Partition function of an Ising ferromagnet on a random graph

Spins σ = ±1 on sites a to l have H = −ΣJσσ′ over 25 bonds.
J = 1: ac, bd, bf, bh, bl, ch, ci, ck, cl, dg, eh, ek, gk, jk, jl, kl
J = 2: ab, bj, cf, cg, dh, dj, eg, ei
J = 3: fi
Bound ln Z at kT = 3.

Bounds are rounded outwards (lower ones down, upper ones up), and the gaps between them come from the printed numbers.

As a trial state, keep only the tree ab, bj, cf, cg, dg, dh, dj, eg, fi, gk, jl. Correlations multiply along it, with t₁ = tanh(1/3) = 0.3215, t₂ = tanh(2/3) = 0.5828 and t₃ = tanh(1) = 0.7616, so the other bonds' J⟨σσ⟩ are: ac via bjdg, t₁t₂⁴; bd via j, t₂²; bf via jdgc, t₁t₂⁴; bh via jd, t₂³; bl via j, t₁t₂; ch via gd, t₁t₂²; ci via f, t₂t₃; ck via g, t₁t₂; cl via gdj, t₁²t₂²; eh via gd, t₁t₂²; ei via gcf, 2t₂³t₃; ek via g, t₁t₂; jk via dg, t₁²t₂; kl via gdj, t₁³t₂. Gibbs–Bogoliubov adds (3t₁t₂ + t₂² + t₂t₃ + t₁²t₂ + 2t₁t₂² + t₂³ + t₁³t₂ + t₁²t₂² + 2t₂³t₃ + 2t₁t₂⁴)/T to 12 ln 2 + 7 ln cosh(2/3) + 3 ln cosh(1/3) + ln cosh(1), so ln Z ≥ 11.118. Retuning the tree's correlations gives 12.718, with dg moving most, to 0.98.

If a random tree contains each bond with probability ρ, then H is the mean of tree models with couplings J/ρ, and convexity bounds ln Z from above. With the three trees
ac, bf, bj, ch, dh, eg, eh, ei, fi, jk, kl
ab, bd, bh, cf, cg, ci, dg, dj, ek, gk, jl
ab, bj, bl, cg, ck, cl, dh, dj, eg, ei, fi
equally likely, ln Z ≤ 12 ln 2 + 10 ln cosh(1) + (1/3) ln cosh(2) + (2/3) ln cosh(3/2) ≤ 13.668. Weighting all spanning trees by Π|J| makes ρ = |J| times the effective resistance: it runs from about 0.29 on bd to about 0.73 on ab. The unrounded values give 13.678.

Any n sites can hold Σρ ≤ n − 1, and within that limit the best ρ evens out |J|/ρ. Taking the densest part each time, and then contracting it, gives the bonds among b, c, d, e, f, g, h, i, j, k, l, with Σ|J| = 32 for ten tree bonds; then ab, ac, with Σ|J| = 3 for one tree bond. So ln Z ≤ 12 ln 2 + 10 ln cosh(16/15) + ln cosh(1) ≤ 13.607, whatever the signs.

Splitting Z by the relative signs of some spins merges them into one, which feels the sum of their fields. Each line bounds one branch's ln Z with its own best ρ, after any constant ΣJσσ′/T among the merged spins.
c = e: field a + 2f + 4g + 2h + 3i + 2k + l; 11 ln 2 + 3 ln cosh(4/3) + 6 ln cosh(10/9) + ln cosh(1) ≤ 13.306
c = −e: field a + 2f − i + l; 11 ln 2 + 2 ln cosh(1) + 3 ln cosh(8/9) + 3 ln cosh(7/9) + 2 ln cosh(2/3) ≤ 10.792
c = e = b: field 3a + d + 3f + 4g + 3h + 3i + 2j + 2k + 2l; 10 ln 2 + 2 ln cosh(3/2) + ln cosh(4/3) + 5 ln cosh(19/15) + ln cosh(1) ≤ 13.0331
c = e = −b: field −a − d + f + 4g + h + 3i − 2j + 2k; 10 ln 2 + ln cosh(4/3) + 2 ln cosh(7/6) + 3 ln cosh(10/9) + ln cosh(1) + ln cosh(2/3) + ln cosh(1/3) ≤ 11.0294
c = −e = b: field 3a + d + 3f + h − i + 2j + 2l; 10 ln 2 + 2 ln cosh(7/6) + ln cosh(1) + 4 ln cosh(11/12) + 2 ln cosh(2/3) ≤ 10.3998
c = −e = −b: field −a − d + f − h − i − 2j; 10 ln 2 + ln cosh(1) + 3 ln cosh(8/9) + ln cosh(2/3) + 3 ln cosh(5/9) + ln cosh(1/3) ≤ 9.1240
The table sums Z over these branches and those of further splits, giving each its own retuned tree for the lower bound. The spins are picked greedily for the upper bound, in an untimed search. Gaps are relative to ln Z − 12 ln 2, which by enumeration is 4.562.
spins merged | ln Z ≥ | ln Z ≤ | gap | time
ce | 12.793 | 13.384 | 13% | 0.1 s
ceb | 12.830 | 13.238 | 8.9% | 0.2 s
cebd | 12.849 | 13.047 | 4.3% | 0.3 s
cebdk | 12.859 | 12.965 | 2.3% | 0.5 s
cebdkf | 12.875 | 12.900 | 0.55% | 0.7 s
cebdkfj | 12.879 | 12.880 | 0.022% | 0.1 s

Of eight rings of 3 bonds, none is frustrated; of 20 rings of 4 bonds, none is frustrated. Enumeration gives the levels −35 (×2), −29 (×2), −27 (×2), −25 (×4), … and ln Z = 12.880. Bethe's choice ρ = 1 gives 11.284, which the bounds already show to be too low. At other temperatures, without branching, ln Z is bounded as follows.
T | tree ≥ | exact | reweighted ≤
12 | 8.46 | 8.53 | 8.71
6 | 8.98 | 9.26 | 9.80
3/2 | 24.05 | 24.05 | 24.19
3/4 | 47.36 | 47.36 | 47.37